A moment bootstrap for the Kondo–Heisenberg model on the two-leg ladder at n = 1/3

Spin-½ electrons move on an infinite one-dimensional lattice with sites A and B in each cell. Each site i also has a localized spin ½, labelled i′. Each cell's bonds, with the far end's cell offset in brackets, are of two types:
  α (legs): A–A(1), B–B(1), with t = 1, J′ = 0.5
  β (rungs): A–B, with t = 2, J′ = 2
Each site has three bonds.

  H = Σ_bonds [−t T_ij + J′ S_i′·S_j′] + Σ_sites J_K S_i·S_i′,

with T_ij = Σ_σ (c†_iσ c_jσ + h.c.), n_i = n_i↑ + n_i↓ and S_i the spin at i. Here J_K = −2. There are n = 1/3 electrons per site, or 2/3 per cell, and e is the ground-state energy per site. Which families of operators raise the lower bound on e most?

Bounds on e are rounded outwards (lower ones down, upper ones up). Gaps and percentages come from the rounded bounds.

For any operators O_a, the matrix ⟨O_a† O_b⟩ is positive semidefinite. The expectation values (moments) of a ground state averaged over the symmetries of H obey this. So the least energy of all symmetric moments that do, and that have the given density, is a lower bound, which a sum of squares certifies. Sites are named by position, so B1 is site B of cell 1. The equation of motion
  [c↑(A1), H] = −[c↑(A0) + c↑(A2)] − 2 c↑(B1) − (S(A1′)·σ c(A1))↑
suggests which O to try, with σ the Pauli matrices.

Positive density matrices on single bonds, kept throughout, give e ≥ −2.4791. At that optimum the amplitudes g = ⟨c†_i↑ c_j↑⟩ around the unprimed orbital of a site have Σg² = 3 × 0.165² ≈ 0.082, within Pauli's limit ⟨n↑⟩(1 − ⟨n↑⟩) = 0.167 × 0.833 ≈ 0.139. Operators are taken from windows: those of radius 0 to 5, counted in bonds, around the site A0 hold 1, 4, 8, 12, 16 and 20 sites. Taking as O every c_i and c†_i in the largest window gives −2.3869. That optimum has Σg² = 2 × 0.141² + 0.162² ≈ 0.066. The orbital is empty, spin up, spin down or doubly occupied with probabilities 0.6702, 0.16315, 0.16315 and 0.0035, for which Cauchy–Schwarz allows 0.16315(√0.6702 + √0.0035)² ≈ 0.126. Adding b_iσ = (2n_i,−σ − 1)c_iσ and S_i′ c_i gives −2.3725. With windows of radius 0, 1, 2, 3 and 5 this bound is −2.4791, −2.4791, −2.4108, −2.3897 and −2.3725.

Upper bounds come from trial states. Uncorrelated sites, filled at random so as to minimize just the on-site terms, have energy −1/6. A Fermi sea among frozen local spins (hardly any net spin) gives e ≤ −1.6044. Matrix-product states of bond dimension 16, 40 and 100 give e ≤ −1.9896, −2.0156 and −2.0201. A gap is the distance from a lower bound to −2.0201, relative to the energy −1/6 + 2.0201 ≈ 1.8534 gained over the uncorrelated sites.

Each round now tries every remaining family and keeps the best. One-site operators fill the window of radius 2, and the others that of radius 1, which has 3 bonds. Here a pair i, j is a bond; a triple i, j, k is any three connected sites; l is two bonds from i; ñ_i = n_i − 1. Adjoints and all spin components are included, and an index may be primed. A ground state also has ⟨[H, O]⟩ = 0, which is tried for number-conserving O of low degree whose equation needs no new moments. Trials above a size limit were skipped. Each entry is the rise of the rounded lower bound, in percent of the distance 0.3524 from −2.3725 to the upper bound, and 0 stands for anything under 0.05.
family | new moments at first | round 1 | round 2 | round 3 | round 4 | round 5
{n_i, n_i², S_i S_i′, S_i, c†_i c_j} | 108 | 0 | 7.9 | kept | kept | kept
{c_i c_i, c_i c_j} | 16 | 0 | 0 | 0.1 | 0.1 | 0.1
ñ_i c_j | 98 | 0 | 0 | 0.1 | 0.1 | 0.1
S_i c_j | 274 | 5.8 | 2.3 | 0.7 | kept | kept
c†_i c_j c_j | 97 | 0 | 0 | 0.1 | 0.1 | 0.1
S_i S_j | 32 | 86.1 | kept | kept | kept | kept
{c†_i b_j, b†_i b_j} | 26 | 0 | 0 | 0.2 | 0.1 | 0.1
S_i b_j | 274 | 0.1 | 0.4 | 0.1 | 0.1 | 0
c†_i c_j c_k | 608 | 0 | 0.1 | 0.1 | 0.1 | not tried
c_i c_j c_k | 28 | 0 | 0 | 0 | 0 | 0
c_i c_l | 8 | 0 | 0 | 0 | 0 | 0
S_i c_l | 328 | 0.9 | 1.1 | 0.3 | 0.3 | kept
⟨[H, O]⟩ = 0 | 0 | no equations | no equations | 0 | 0.1 | 0.1
Once S_i S_j is in, the gain from {n_i, n_i², S_i S_i′, S_i, c†_i c_j} grows from 0% to 7.9%. Most of what S_i c_j offered in round 2 is also supplied by {n_i, n_i², S_i S_i′, S_i, c†_i c_j}.

In the ladder each row adds to those above it. The last columns are some uncertified means at one optimum. Sums and limits use their unrounded values.
added | moments | largest matrix | seconds for this solve alone | lower bound | gap | S_i·S_i′ | T_ij on α | S_i′·S_j′ on α | T_ij on β | S_i′·S_j′ on β | Σg² | its Cauchy–Schwarz limit
bonds only | 69 | 10 | <0.1 | −2.4791 | 25% | 0.020 | 0.660 | −0.747 | 0.660 | −0.747 | 0.082 | 0.112
c_i | 87 | 20 | <0.1 | −2.3869 | 20% | 0.032 | 0.564 | −0.742 | 0.647 | −0.740 | 0.066 | 0.126
{b_i, S_i′ c_i} | 195 | 60 | 0.2 | −2.3725 | 19% | 0.020 | 0.553 | −0.746 | 0.659 | −0.746 | 0.065 | 0.139
S_i S_j | 227 | 60 | 0.2 | −2.0692 | 2.6% | 0.039 | 0.558 | −0.211 | 0.643 | −0.686 | 0.065 | 0.139
{n_i, n_i², S_i S_i′, S_i, c†_i c_j} | 467 | 60 | 0.3 | −2.0412 | 1.1% | 0.032 | 0.557 | −0.143 | 0.652 | −0.698 | 0.065 | 0.139
S_i c_j | 709 | 72 | 0.9 | −2.0387 | 1.0% | 0.030 | 0.555 | −0.138 | 0.653 | −0.703 | 0.065 | 0.139
S_i c_l | 1015 | 84 | 2 | −2.0375 | 0.94% | 0.029 | 0.555 | −0.137 | 0.653 | −0.703 | 0.065 | 0.139
ñ_i c_j | 1122 | 90 | 2 | −2.0371 | 0.92% | 0.028 | 0.554 | −0.137 | 0.654 | −0.704 | 0.065 | 0.139
all the others at once | 2235 | 126 | 12 | −2.0366 | 0.89% | 0.028 | 0.555 | −0.138 | 0.654 | −0.704 | 0.065 | 0.139

From the bound −2.0371 after round 5, leaving out S_i S_j costs 0.3140; c_i costs 0.0943; {n_i, n_i², S_i S_i′, S_i, c†_i c_j} costs 0.0206; {b_i, S_i′ c_i} costs 0.0058; S_i c_j costs 0.0026; S_i c_l costs 0.0012; ñ_i c_j costs 0.0004.

The gap 0.0165 of the best bound splits among the terms of H by the difference of their uncertified means:
term | coefficient per site | mean in the bound | in the best trial state | part of the gap
S_i·S_i′ | −2 | 0.0276 | 0.0253 | 0.0046
T_ij on α bonds | −1 | 0.5548 | 0.5456 | 0.0092
S_i′·S_j′ on α bonds | 0.5 | −0.1375 | −0.1053 | 0.0161
T_ij on β bonds | −1 | 0.6542 | 0.6546 | −0.0004
S_i′·S_j′ on β bonds | 1 | −0.7037 | −0.7167 | −0.0130

Result: −2.0366 ≤ e ≤ −2.0201, a gap of 0.89%. The best mean-field energy found, −1.6044, is too high by 0.4157 to 0.4322.